Testing a local energy with a kink for a linear-plus-cubic potential on the line

A particle on the line has H = −d²/dx² + V with V = 9|x|³ − 2|x| (ħ²/2m = 1). E₀ is its lowest energy. It is claimed that ξ = exp(2|x| − 5x²/2) has Hξ/ξ ≥ C = 1 for x ≠ 0, and hence that E₀ ≥ C. Check the argument and its conclusion.

Bounds are rounded outwards (lower ones down, upper ones up). Gaps and percentages come from the rounded numbers as printed.

The ground state has no node, so work among even states. By symmetry all formulas are written for x > 0.

With W = −ξ′/ξ = 5x − 2 and U = V + W′ − W²,
  W′ = 5 and W² = 25x² − 20x + 4
  U = 9x³ − 25x² + 18x + 1
  U − 1 = 9x³ − 25x² + 18x = 9x(x − 25/18)² + 23x/36 ≥ 0
so the premise is right. But W jumps from 2 to −2 at the origin, which adds −4δ(x) to U. The argument proves only H + 4δ(x) ≥ 1.

For real W(x), integrating ‖ψ′ + Wψ‖² by parts gives H = A†A + U, with A = d/dx + W and U = V + W′ − W² (W(0) = 0 leaves no boundary term). As A†A ≥ 0, E₀ ≥ inf U, and a number lies under U if the difference can be written with no negative term. With W = ax, U = 9x³ − a²x² − 2x + a, and inf U is largest near a = 2.12. For W = 2x,
  W′ = 2 and W² = 4x²
  U = 9x³ − 4x² − 2x + 2
  U − 13/12 = 9x³ − 4x² − 2x + 11/12 = 9x(x − 1/2)² + 5(x − 17/40)² + 13/960 ≥ 0
so E₀ ≥ 13/12 > 1.083. That exceeds C, so the conclusion happens to be true.

Upper bound. The mean energy of any trial state is at least E₀. The state ψ = e^(−a²x²/2) has ⟨xⁿ⁺²⟩/⟨xⁿ⟩ = (n + 1)/(2a²) and ⟨x⟩ = 1/(√π·a), and kinetic energy a²/2. So ⟨H⟩ = a²/2 + 9/(√π·a³) − 2/(√π·a), which has a minimum near a = 1.65, and a = 5/3 gives E₀ ≤ 25/18 + 243/(125√π) − 6/(5√π) < 1.809.

So 1.083 ≤ E₀ ≤ 1.809, a gap of 34% of the zero-point energy (2.14). Numerically (uncertified) E₀ ≈ 1.7797. On the same scale the lower bound misses it by 33%, and the upper by 1.4%. C = 1 lies below the numerical E₀ by 36% of that scale.